Ground-state bootstrap of a circuit of four Josephson junctions on three islands

Superconducting islands 1, 2 and 3 and the ground, 0, are joined by the junctions 1–2 (area 0.5), 2–0 (two pairs at a time), 2–3 (flux phase π/2) and 3–0. A junction of the default area, 1, has capacitance C and Josephson energy 4, in units of e²/2C. A further capacitance C joins each of 1–0, 2–0 and 3–0. H = 4nᵀc⁻¹n + V, where c is the capacitance matrix in units of C, nⱼ = −i ∂/∂φⱼ counts Cooper pairs, with no cut-off, and
  V = −4 cos φ₃ − 2 cos(φ₁ − φ₂) − 4 cos 2φ₂ + 4 sin(φ₂ − φ₃).
Bound the ground energy E₀ on both sides.

Bounds are rounded outwards (lower ones down, upper ones up). Gaps and growth factors come from the printed numbers.

Here c = [1.5, −0.5, 0; −0.5, 3.5, −1; 0, −1, 3], so the charging energy is (76n₁² + 24n₁n₂ + 8n₁n₃ + 36n₂² + 24n₂n₃ + 40n₃²)/27. The ground state is invariant under (φ₁, φ₂, φ₃) → (−φ₁ + π, −φ₂ + π, −φ₃). For an angle θ, write i[H, θ] = 2κm with [θ, m] = i, and V′ = i[m, V]. The stationarity of m sin tθ is the recursion 2κt⟨m cos tθ m⟩ = ⟨V′ sin tθ⟩ − ½κt³⟨cos tθ⟩. For instance, at t = 1:
  θ = φ₁ − φ₂: κ = 88/27, m = (8n₁ − 3n₂ − n₃)/11, V′ = (−4 sin φ₃ + 22 sin(φ₁ − φ₂) − 24 sin 2φ₂ − 8 cos(φ₂ − φ₃))/11
    ⟨m cos θ m⟩ = (297 + 324⟨cos(φ₁ + φ₂)⟩ − 108⟨sin(φ₁ − φ₃)⟩ − 484⟨cos(φ₁ − φ₂)⟩ + 54⟨cos(φ₁ − φ₂ + φ₃)⟩ − 54⟨cos(φ₁ − φ₂ − φ₃)⟩ − 297⟨cos(2φ₁ − 2φ₂)⟩ − 108⟨sin(φ₁ − 2φ₂ + φ₃)⟩ − 324⟨cos(φ₁ − 3φ₂)⟩)/1936
  θ = 2φ₂: κ = 16/3, m = (n₁ + 3n₂ + n₃)/6, V′ = (2 sin φ₃ − 2 sin(φ₁ − φ₂) + 12 sin 2φ₂ + 4 cos(φ₂ − φ₃))/3
    ⟨m cos θ m⟩ = (6 + ⟨cos(φ₁ + φ₂)⟩ − 8⟨cos 2φ₂⟩ + 2⟨sin(φ₂ + φ₃)⟩ − ⟨cos(2φ₂ + φ₃)⟩ + ⟨cos(2φ₂ − φ₃)⟩ − ⟨cos(φ₁ − 3φ₂)⟩ − 6⟨cos 4φ₂⟩ + 2⟨sin(3φ₂ − φ₃)⟩)/32

For a real periodic F, H is the local energy ε = (H exp F)/exp F plus a positive form in the operators ∂ⱼ − ∂ⱼF. Take
  F = 0.7 cos φ₃ + 0.3 cos(φ₁ − φ₂) + 0.5 cos 2φ₂ − 0.6 sin(φ₂ − φ₃)
  ∂₁F = −0.3 sin(φ₁ − φ₂)
  ∂₂F = 0.3 sin(φ₁ − φ₂) − sin 2φ₂ − 0.6 cos(φ₂ − φ₃)
  ∂₃F = −0.7 sin φ₃ + 0.6 cos(φ₂ − φ₃)
  ε = (−1028 + 294 sin φ₂ − 2000 cos φ₃ − 180 cos(φ₁ + φ₂) + 72 sin(φ₁ − φ₃) − 690 cos(φ₁ − φ₂) − 900 cos 2φ₂ − 360 sin(φ₂ + φ₃) + 1920 sin(φ₂ − φ₃) + 245 cos 2φ₃ − 42 cos(φ₁ − φ₂ + φ₃) + 42 cos(φ₁ − φ₂ − φ₃) + 210 cos(2φ₂ + φ₃) − 210 cos(2φ₂ − φ₃) − 294 sin(φ₂ − 2φ₃) + 99 cos(2φ₁ − 2φ₂) + 72 sin(φ₁ − 2φ₂ + φ₃) + 180 cos(φ₁ − 3φ₂) + 450 cos 4φ₂ − 360 sin(3φ₂ − φ₃) − 234 cos(2φ₂ − 2φ₃))/675
A sum of squares proves ε ≥ −7.7, so E₀ ≥ −7.7. With more harmonics,
  F = 0.9 cos φ₃ + 0.35 cos(φ₁ − φ₂) + 0.52 cos 2φ₂ + 0.11 sin(φ₂ + φ₃) − 0.71 sin(φ₂ − φ₃) − 0.03 cos 4φ₂ + 0.02 sin(3φ₂ − φ₃)
  ε = (−275440 + 63720 sin φ₂ − 360000 cos φ₃ − 43680 cos(φ₁ + φ₂) − 6160 sin(φ₁ + φ₃) + 19880 sin(φ₁ − φ₃) − 116000 cos(φ₁ − φ₂) − 137598 cos 2φ₂ − 34760 sin(φ₂ + φ₃) + 372872 sin(φ₂ − φ₃) + 79438 cos 2φ₃ − 12600 cos(φ₁ − φ₂ + φ₃) + 12600 cos(φ₁ − φ₂ − φ₃) − 360 sin 3φ₂ + 56160 cos(2φ₂ + φ₃) − 56160 cos(2φ₂ − φ₃) + 25740 sin(φ₂ + 2φ₃) − 89460 sin(φ₂ − 2φ₃) + 26950 cos(2φ₁ − 2φ₂) + 5040 cos(φ₁ + 3φ₂) − 2240 sin(φ₁ + 2φ₂ − φ₃) + 19880 sin(φ₁ − 2φ₂ + φ₃) − 6160 sin(φ₁ − 2φ₂ − φ₃) + 43680 cos(φ₁ − 3φ₂) + 9932 cos 4φ₂ + 37680 sin(3φ₂ + φ₃) − 62576 sin(3φ₂ − φ₃) − 3025 cos(2φ₂ + 2φ₃) − 66545 cos(2φ₂ − 2φ₃) − 6480 cos(4φ₂ + φ₃) + 6480 cos(4φ₂ − φ₃) + 360 sin(3φ₂ − 2φ₃) − 2240 sin(φ₁ − 4φ₂ + φ₃) − 5040 cos(φ₁ − 5φ₂) − 22464 cos 6φ₂ − 3168 sin(5φ₂ + φ₃) + 20208 sin(5φ₂ − φ₃) + 7100 cos(4φ₂ − 2φ₃) + 1296 cos 8φ₂ − 1152 sin(7φ₂ − φ₃) − 292 cos(6φ₂ − 2φ₃))/135000
Now ε ≥ −7, so E₀ ≥ −7.

At level L, an operator O combines products of up to L of V's exponentials, and of up to L − 1 with one nⱼ. Every state has ⟨O†O⟩ ≥ 0, and the ground state is stationary and has ⟨O†[H, O]⟩ ≥ 0 too. The least and greatest ⟨H⟩ that they allow bound E₀, by exactly checked semidefinite duals. The gap is from the lower bound to the best trial energy, relative to the energy gained from V, −E₀ ≈ 5.76.

L | operators | lower, from ⟨O†O⟩ alone | lower | upper | gap | seconds
1 | 12 | −8.15 | −7.89 | none | 0.37 | 0.08
2 | 68 | −5.831 | −5.780 | −3.72 | 0.0038 | 10

Trial states give E₀ ≤ −5.26 (a product state) and E₀ ≤ −5.758 (all |nⱼ| ≤ 9). With constraints left out at level 2:

restriction | lower | distance from the best trial energy grows by
no exponential multiplies an nⱼ | −5.89 | ×6.0
no product of two exponentials | −6.24 | ×22
no new operator uses φ₂ − φ₃ | −5.88 | ×5.5

The constraints bound other means too. The last two columns are uncertified.

mean of | certified at level 2, with ⟨H⟩ ≤ the trial energy | an optimum of ⟨O†O⟩ ≥ 0 at level 1 | product state
cos(φ₁ − φ₂) | [0.454, 0.555] | 0.59 | 0.43
cos 2φ₂ | [0.425, 0.516] | 0.65 | 0.57
sin(φ₂ − φ₃) | [−0.641, −0.614] | −0.81 | −0.54
cos φ₃ | [0.649, 0.676] | 0.83 | 0.66

The harmonic approximation min V + ½Σω, with min V ≈ −11.888 and ω ≈ 3.16, 4.01, 6.94, gives −4.833, which is provably too high.